Two-electron density-matrix bounds for H₂BSiH₂⁻ with Si–H3 at 1.8 Å, (8e, 8o)

The model geometry is planar C2v, with these bond lengths in Å: B–Si 1.87; B–H1, B–H2 1.22; Si–H3, Si–H4 1.51. Angles: H1–B–Si 121°, H3–Si–B 127°. From there Si–H3 is set to 1.8 Å, the pieces moving rigidly. H is the Coulomb Hamiltonian of 8 electrons in the 8 natural orbitals of a ¹A′ CASSCF/cc-pVDZ solution, with 8 inner orbitals (7 a′, 1 a″) kept full. This finite model is defined by its integrals in double precision, and its lower bounds say nothing about the continuum.

Orbitals (Cs labels; main atomic weights):
1 (a′): σ(B–H); H1 1s 33%, B 2s 26%, B 2p 20%
2 (a′): σ(B–H); B 2p 48%, H2 1s 31%
3 (a′): σ(Si–H3); H3 1s 58%, Si 3p 31%
4 (a″): π(B–Si); Si 3p 64%, B 2p 35%
5 (a″): π*(B–Si); B 2p 61%, Si 3p 35%
6 (a′): σ*(Si–H3); H3 1s 40%, Si 3p 34%
7 (a′): σ*(B–H); B 2s 36%, H1 1s 23%, H2 1s 22%
8 (a′): σ*(B–H); B 2p 47%, H1 1s 23%

The determinant Φ with occupations |22220000⟩ lies at −315.8629 hartree. E is H's lowest singlet eigenvalue, in millihartree (mEh) from there, and −E will be called the correlation energy. How closely does each positivity condition bound E, and what does it forbid?

Energy bounds are rounded outwards (lower ones down, upper ones up). The gaps and percentages that follow come from the printed numbers, and are rounded down where marked ≥.

⟨H⟩ is linear in the one- and two-electron density matrices (the moments), so its minimum under conditions that every state obeys is a lower bound, here certified in interval arithmetic. The minimizing moments are called the optimum. With annihilators a, occupations n = a†a and their total N, ⟨B†B⟩ ≥ 0 for any linear combination B of monomials aa (D), a†a† (Q) or a†a (G). For aaa (T1) or a†aa (T2), the three-electron terms cancel in ⟨B†B + BB†⟩ ≥ 0. The moments are spin-invariant, and obey the sum rules ⟨X(N − 8)⟩ = ⟨XS_z⟩ = 0 for X = 1 or a†a. So the 8 electrons form 10 singlet and 18 triplet pairs, as do the 8 holes. The 616 distinct moments fill blocks of these sizes.
operators | A′ | A″
D, Q, spin 0 | 24 | 12
D, Q, spin 1 | 16 | 12
G, spin 0 | 40 | 24
G, spin 1 | 40 | 24
T1, spin 1/2 | 94 | 74
T1, spin 3/2 | 26 | 30
T2, spin 1/2 | 288 | 224
T2, spin 3/2 | 120 | 104

H couples Φ by V = 80 mEh to a function with occupations |22202000⟩ that lies Δ = 370 above it, so those two alone reach about Δ/2 − √(V² + Δ²/4) = −17. Full CI (924 ¹A′ functions) gives a state Ψ with the leading weights |22220000⟩ 0.920, |22202000⟩ 0.038, |22020200⟩ 0.018, |11220011⟩ 0.0065, |02220020⟩ 0.0031, |20220002⟩ 0.0029 and occupations 1.981, 1.980, 1.959, 1.917, 0.084, 0.042, 0.021, 0.017. Ψ proves E ≤ −66.4406 and is numerically exact, so a lower bound's gap to that is its own slack. Among cheaper upper bounds, CISD (87 functions) gives −62.8, CISDT (299 functions) gives −62.9 and CISDTQ (625 functions) gives −66.368.

In the ladder, Pauli caps each spin orbital at one electron. An eigenvalue is the least value of a condition's mean square over B with coefficients of norm 1, and the last column has those below −10⁻⁵ of the next two conditions, at each optimum.
conditions | E ≥ | gap | gap over −E | seconds | eigenvalues
D | −3744 | 3677.5594 | 5535% | 0.1 | Q −3.0, G −12
D+Pauli | −2441 | 2374.5594 | 3574% | 0.1 | Q −1.0, G −6.0
DQ | −391 | 324.5594 | 488% | 0.1 | G −1.7, T1 −0.49
DG | −76.40 | 9.9594 | 15% | 0.2 | Q −0.036, T1 −0.035
DQG | −73.67 | 7.2294 | 11% | 0.2 | T1 −0.0080, T2 −0.012
DQG+T1 | −67.596 | 1.1554 | 1.7% | 0.5 | T2 −0.0021
DQG+T2 | −66.5311 | 0.0905 | 0.14% | 4.0 | T1 −0.00002
DQG+T1+T2 | −66.5295 | 0.0889 | 0.13% | 5.9 | –

D alone lets orbital 3 [σ(Si–H3)] hold 3.85 electrons, and Pauli closes 35% of the D gap.

The D+Pauli optimum violates Q, for example on orbitals 1, 2 [σ(B–H)]. For B = a†₁↑a†₂↑, B†B = (1−n₁↑)(1−n₂↑) = 1 − n₁↑ − n₂↑ + n₁↑n₂↑ has the rounded mean 0.000 in Ψ, but −0.968 in that optimum. In all, Q closes 86% of the D+Pauli gap. Imposing this inequality alone gives E ≥ −2157, or 14% of the gain from Q. All of Q on these 2 orbitals gives E ≥ −1619, or 40% of that gain.

The DQ optimum violates G, for example on orbitals 2 [σ(B–H)], 3 [σ(Si–H3)], 6 [σ*(Si–H3)] and 8 [σ*(B–H)]. Take B₁ = a†₈↑a₆↓ and B₂ = a†₂↑a₃↓.
rounded mean of | Ψ | DQ
B₁†B₁ = n₆↓(1−n₈↑) = n₆↓ − n₆↓n₈↑ | 0.020 | 0.285
B₂†B₂ = (1−n₂↑)n₃↓ = n₃↓ − n₂↑n₃↓ | 0.010 | −0.054
B₁†B₂ = a†₆↓a₈↑a†₂↑a₃↓ = a†₂↑a†₆↓a₈↑a₃↓ | 0.001 | −0.308
The last column's −0.054 for B₂ is already impossible, and the cross term makes it worse. For B = B₁ + B₂, ⟨B†B⟩ = 0.285 − 0.054 − 2×0.308 = −0.385, against 0.032 in Ψ. In all, G closes 98% of the DQ gap. Imposing this 2×2 block alone gives E ≥ −386, or 1.6% of the gain from G. All of G on these 4 orbitals gives E ≥ −340, or 16% of that gain.

The DG optimum violates Q, for example on orbitals 1 [σ(B–H)], 4 [π(B–Si)] and 5 [π*(B–Si)]. Take B₁ = a†₅↑a†₅↓, B₂ = a†₄↑a†₄↓ and B₃ = a†₁↑a†₁↓.
rounded mean of | Ψ | DG
B₁†B₁ = (1−n₅↑)(1−n₅↓) = 1 − n₅↑ − n₅↓ + n₅↑n₅↓ | 0.956 | 0.949
B₂†B₂ = (1−n₄↑)(1−n₄↓) = 1 − n₄↑ − n₄↓ + n₄↑n₄↓ | 0.039 | 0.041
B₃†B₃ = (1−n₁↑)(1−n₁↓) = 1 − n₁↑ − n₁↓ + n₁↑n₁↓ | 0.005 | 0.005
B₁†B₂ = a₅↓a₅↑a†₄↑a†₄↓ = a†₄↑a†₄↓a₅↓a₅↑ | −0.193 | −0.198
B₁†B₃ = a₅↓a₅↑a†₁↑a†₁↓ = a†₁↑a†₁↓a₅↓a₅↑ | −0.019 | −0.078
B₂†B₃ = a₄↓a₄↑a†₁↑a†₁↓ = a†₁↑a†₁↓a₄↓a₄↑ | 0.004 | 0.001
For B = B₁ + 3B₂ + 3B₃, the last column gives ⟨B†B⟩ = 0.949 + 9×0.041 + 9×0.005 − 6×0.198 − 6×0.078 + 18×0.001 = −0.275, against 0.152 in Ψ. In all, Q closes 27% of the DG gap. Imposing this 3×3 block alone gives E ≥ −75.94, or 17% of the gain from Q. All of Q on these 3 orbitals gives E ≥ −75.90, or 18% of that gain.

The DQG optimum violates T1, for example on orbitals 3 [σ(Si–H3)], 4 [π(B–Si)] and 6 [σ*(Si–H3)]. For B = a₆↑a₄↑a₃↑ (braces are anticommutators), {B†, B} = n₃↑n₄↑n₆↑ + (1−n₃↑)(1−n₄↑)(1−n₆↑) = 1 − n₃↑ − n₄↑ − n₆↑ + n₃↑n₄↑ + n₃↑n₆↑ + n₄↑n₆↑ has the rounded mean 0.000 in Ψ, but −0.003 in that optimum. In all, T1 closes 84% of the DQG gap. Imposing this inequality alone gives E ≥ −73.49, or 3.0% of the gain from T1. All of T1 on these 3 orbitals gives E ≥ −73.31, or 5.9% of that gain.

The DQG optimum violates T2, for example on orbitals 3 [σ(Si–H3)], 5 [π*(B–Si)] and 6 [σ*(Si–H3)]. For B = a†₅↓a₆↑a₃↑, {B†, B} = n₃↑(1−n₅↓)n₆↑ + (1−n₃↑)n₅↓(1−n₆↑) = n₅↓ − n₃↑n₅↓ + n₃↑n₆↑ − n₅↓n₆↑ has the rounded mean 0.000 in Ψ, but −0.002 in that optimum. In all, T2 closes 99% of the DQG gap. Imposing this inequality alone gives E ≥ −73.57, or 1.4% of the gain from T2. All of T2 on these 3 orbitals gives E ≥ −73.35, or 4.5% of that gain.

The DQG+T1 optimum violates T2, for example on orbitals 3 [σ(Si–H3)], 4 [π(B–Si)], 5 [π*(B–Si)] and 7, 8 [σ*(B–H)]. Take B₁ = a†₈↓a₈↑a₅↑, B₂ = a†₇↓a₇↑a₅↑, B₃ = a†₄↓a₅↑a₄↑ and B₄ = a†₃↓a₅↑a₃↑.
rounded mean of | Ψ | DQG+T1
{B₁†, B₁} = n₅↑n₈↑(1−n₈↓) + (1−n₅↑)(1−n₈↑)n₈↓ = n₈↓ + n₅↑n₈↑ − n₅↑n₈↓ − n₈↑n₈↓ | 0.003956 | 0.003653
{B₂†, B₂} = n₅↑n₇↑(1−n₇↓) + (1−n₅↑)(1−n₇↑)n₇↓ | 0.003895 | 0.003239
{B₃†, B₃} = n₄↑(1−n₄↓)n₅↑ + (1−n₄↑)n₄↓(1−n₅↑) | 0.002180 | 0.002711
{B₄†, B₄} = n₃↑(1−n₃↓)n₅↑ + (1−n₃↑)n₃↓(1−n₅↑) | 0.000696 | 0.000651
{B₁†, B₂} = [n₅↑ + (1−n₅↑)]a†₇↓a†₈↑a₈↓a₇↑ = a†₇↓a†₈↑a₈↓a₇↑ | −0.003554 | −0.003387
{B₁†, B₃} = −[n₅↑ + (1−n₅↑)]a†₄↓a†₈↑a₈↓a₄↑ = −a†₄↓a†₈↑a₈↓a₄↑ | −0.000133 | −0.000087
{B₁†, B₄} = −[n₅↑ + (1−n₅↑)]a†₃↓a†₈↑a₈↓a₃↑ = −a†₃↓a†₈↑a₈↓a₃↑ | 0.000027 | −0.000012
{B₂†, B₃} = −[n₅↑ + (1−n₅↑)]a†₄↓a†₇↑a₇↓a₄↑ = −a†₄↓a†₇↑a₇↓a₄↑ | −0.000122 | −0.000304
{B₂†, B₄} = −[n₅↑ + (1−n₅↑)]a†₃↓a†₇↑a₇↓a₃↑ = −a†₃↓a†₇↑a₇↓a₃↑ | 0.000006 | −0.000082
{B₃†, B₄} = [n₅↑ + (1−n₅↑)]a†₃↓a†₄↑a₄↓a₃↑ = a†₃↓a†₄↑a₄↓a₃↑ | −0.000739 | −0.000897
For B = 3B₁ + 3B₂ + B₃ + 2B₄, the last column gives ⟨B†B + BB†⟩ = 9×0.003653 + 9×0.003239 + 0.002711 + 4×0.000651 − 18×0.003387 − 6×0.000087 − 12×0.000012 − 6×0.000304 − 12×0.000082 − 4×0.000897 = −0.000685, against 0.007561 in Ψ. In all, T2 closes 92% of the DQG+T1 gap. Imposing this 4×4 block alone gains next to nothing. All of T2 on these 5 orbitals gives E ≥ −67.594, or 0.2% of the gain from T2.

The optima's moments, here and above, are uncertified. In this selection, n with no arrow counts both spins, and S is an orbital's spin.
rounded mean of | Ψ | DQG+T1+T2 | DQG+T1 | DQG | DQ
n₁ | 1.981 | 1.981 | 1.981 | 1.977 | 1.600
n₂ | 1.980 | 1.980 | 1.978 | 1.979 | 1.598
n₃ | 1.959 | 1.959 | 1.958 | 1.956 | 1.022
n₄ | 1.917 | 1.917 | 1.915 | 1.906 | 1.216
n₅ | 0.084 | 0.084 | 0.087 | 0.096 | 0.784
n₆ | 0.042 | 0.042 | 0.043 | 0.044 | 0.979
n₇ | 0.021 | 0.021 | 0.021 | 0.023 | 0.400
n₈ | 0.017 | 0.017 | 0.017 | 0.020 | 0.400
a†₅↑a†₅↓a₄↓a₄↑ | −0.193 | −0.193 | −0.194 | −0.197 | −0.198
a†₆↑a†₆↓a₃↓a₃↑ | −0.137 | −0.137 | −0.138 | −0.141 | 0.010
a†₇↑a†₇↓a₁↓a₁↑ | −0.058 | −0.058 | −0.060 | −0.068 | −0.085
S₇·S₈ | −0.005 | −0.005 | −0.005 | −0.005 | 0.023
S₁·S₂ | −0.005 | −0.005 | −0.005 | −0.003 | 0.043

So −66.5295 ≤ E ≤ −66.4406. CISD provably holds at least 62.8/73.67 ≥ 85.2% of the correlation energy by DQG, and 62.8/66.5295 ≥ 94.3% by DQG+T1+T2.